Moment hierarchy for the spin-1/2 XXZ model on the stacked kagome lattice, J = (0.2, 1), Δ = 0.5

Spins 1/2 with Pauli matrices X, Y, Z sit on the infinite stacked kagome lattice (identical layers directly above each other). Its 3D cell has three sites (A1 to A3), and A2(0,1,0) is A2 shifted by (0,1,0) cells. Each cell's nine bonds form two symmetry classes:
class 1, J₁ = 0.2: A1–A2, A1–A2(0,1,0), A1–A3, A1–A3(−1,1,0), A2–A3, A2–A3(−1,0,0) (in a layer, making sheets)
class 2, J₂ = 1: A1–A1(0,0,1), A2–A2(0,0,1), A3–A3(0,0,1) (between layers, making chains)
H = Σ J (XᵢXⱼ + YᵢYⱼ + Δ ZᵢZⱼ) counts each bond once, with Δ = 0.5. Bound the ground-state energy per site, e.

Bounds and proved ranges are rounded outwards (lower ends down, upper ends up). Gaps and percentages come from the printed numbers.

Let t₁, t₂ be the means of ⟨XX + YY⟩ over each class and z₁, z₂ those of ⟨ZZ⟩ over each class. Then e = 0.4 t₁ + t₂ + 0.2 z₁ + 0.5 z₂. Averaged over spin rotations about z, a bond has ⟨XX⟩ = ⟨YY⟩ = t/2. One bond splits into blocks with ZZ = −1 and 1, with levels −0.5, 0.3, 0.1 in class 1; −2.5, 1.5, 0.5 in class 2. Term by term, e ≥ −2 × 0.5 − 2.5 = −3.5000.

Any state bounds e from above. These repeat a unit along the given cell vectors, perhaps with commuting or disjoint gates on top, so that interval arithmetic can evaluate them on the infinite lattice.
optimized unit | repeated by | e ≤
six unentangled spins | (1,0,0) (0,1,0) (0,0,2) | −1.2 + 10⁻⁶
six spins with 18 commuting gates exp(−iθSᶻSᶻ), one a bond, in local axes | (1,0,0) (0,1,0) (0,0,2) | −1.5369
one 12-site and one 6-site cluster | (1,0,2) (1,−1,−2) (0,1,−2) | −1.5141
one 12-site cluster joined by three 4-site gates | (1,0,0) (0,1,2) (0,1,−2) | −1.5787

The matrix ⟨P†Q⟩ over any list of operators is positive semidefinite in every state. A ground state averaged over symmetries keeps its energy, so entries can be equated under translations and 24 point operations, and many vanish or coincide by spin symmetries and time reversal. Optimizing over the remaining entries, or moments, is a semidefinite program, whose dual certificate is verified in interval arithmetic. The list is centred on A1, with 1 included, and reach is the sum of an operator's sites' distances from the centre, in bonds. For example, with A1, A2, A1(0,0,1), A3 as sites 0 to 3, the matrix's real part includes
P \ Q | X₀ | X₁ | X₂ | iZ₀Y₂ | iZ₀Y₃
X₀ | 1 | (1/2)t₁ | (1/2)t₂ | (1/2)t₂ | (1/2)t₁
X₁ | (1/2)t₁ | 1 | ⟨X₁X₂⟩ | 0 | 0
X₂ | (1/2)t₂ | ⟨X₁X₂⟩ | 1 | −z₂ | 0
iZ₀Y₂ | (1/2)t₂ | 0 | −z₂ | 1 | ⟨X₁X₂⟩
iZ₀Y₃ | (1/2)t₁ | 0 | 0 | ⟨X₁X₂⟩ | 1

rung | operators added (how many) | moments | e ≥ | relative gap to −1.5787 | uncertified t₁, t₂, z₁, z₂ | seconds
1 | X, Y, Z to reach 1 (21); H's own bond strings to reach 1 (18) | 12 | −1.8993 | 20% | −0.55, −1.40, −0.06, −0.53 | <0.1
2 | X, Y, Z to reach 2 (75); H's own bond strings to reach 2 (24) | 62 | −1.8988 | 20% | −0.54, −1.40, −0.08, −0.55 | <0.1
3 | other Pauli strings on bonds to reach 4 (252) | 382 | −1.7379 | 10% | −0.40, −1.32, −0.07, −0.48 | 0.3
4 | products of spins two steps apart to reach 2 (279) | 1160 | −1.7210 | 9.0% | −0.40, −1.31, −0.07, −0.48 | 2
5 | three-spin products to reach 2 (405) | 1160 | −1.7073 | 8.1% | −0.38, −1.30, −0.07, −0.48 | 4
6 | X, Y, Z to reach 3 (195); H's own bond strings to reach 4 (126); three-spin products to reach 3 (1107) | 3045 | −1.6829 | 6.6% | −0.37, −1.29, −0.06, −0.47 | 28
Three-spin products live on connected triples.

Starting from rung 5's −1.7073, each group of operators is either dropped or extended by one shell, and the extensions' gains were used to choose rung 6:
operators | e ≥ if dropped | next reach (how many) | moments | e ≥ if extended
X, Y, Z | −1.7378 | 3 (195) | 1889 | −1.6955
H's own bond strings | −1.7073 | 3 (102) | 1557 | −1.7066
other Pauli strings on bonds | −1.7435 | 5 (648) | 2642 | −1.6838
products of spins two steps apart | −1.7183 | 3 (423) | 1855 | −1.7062
three-spin products | −1.7210 | 3 (1107) | 1557 | −1.6896
Dropping other Pauli strings on bonds costs most, 0.0362 or 28% of that rung's gap. Of the extensions that were run, that of other Pauli strings on bonds gains most, 0.0235 or 18% of that rung's gap.

Rung 6 raises the −3.5000 found by hand to −1.6829, with a separate certificate that isn't printed. So −1.6829 ≤ e ≤ −1.5787, which is 0.3787 to 0.4829 below the unentangled state's −1.2. Diagonalizing 12 sites with periods (1,0,1) (1,−1,−1) (0,1,−2) gives an uncertified −1.7280, which the lower bound rules out for the infinite lattice. Minimizing and maximizing a mean under rung 5 and e ≤ −1.5787 bounds it too.
symmetry-averaged mean | rung 6, uncertified | best trial state | proved range
t₁ | −0.370 | −0.301 | −0.552 to 0.046
t₂ | −1.285 | −1.241 | −1.344 to −1.063
z₁ | −0.061 | −0.020 | not run
z₂ | −0.475 | −0.426 | −0.714 to −0.253
XX on A1–A2(0,0,1) (2 steps) | 0.172 | not run | −0.042 to 0.265
XX on A1–A2(1,0,0) (2 steps) | 0.091 | not run | −0.331 to 0.512
XX on A1–A1(1,0,0) (3 steps) | −0.072 | not run | −0.663 to 0.655
XX on A1–A2(1,0,1) (3 steps) | −0.093 | not run | not run
XX on A1–A1(1,0,1) (4 steps) | 0.081 | not run | not run

At other values of Δ, rung 5 and a state with commuting gates, its repeating unit and angles chosen afresh for each row, give these bounds, beside the rung's uncertified means:
Δ | e ≥ | e ≤ | relative gap | t₁ | t₂ | z₁ | z₂ | XX on A1–A2(0,0,1)
−0.1 | −1.4443 | −1.3346 | 8.2% | −0.45 | −1.30 | −0.03 | −0.36 | 0.22
0.1 | −1.5234 | −1.3950 | 9.2% | −0.43 | −1.31 | −0.04 | −0.40 | 0.21
0.3 | −1.6108 | −1.4629 | 10% | −0.41 | −1.31 | −0.05 | −0.44 | 0.20
0.7 | −1.8143 | −1.6156 | 12% | −0.35 | −1.28 | −0.09 | −0.53 | 0.16
0.9 | −1.9338 | −1.6982 | 14% | −0.30 | −1.24 | −0.12 | −0.58 | 0.14
1.3 | −2.2148 | −1.9654 | 13% | −0.23 | −1.12 | −0.21 | −0.69 | 0.09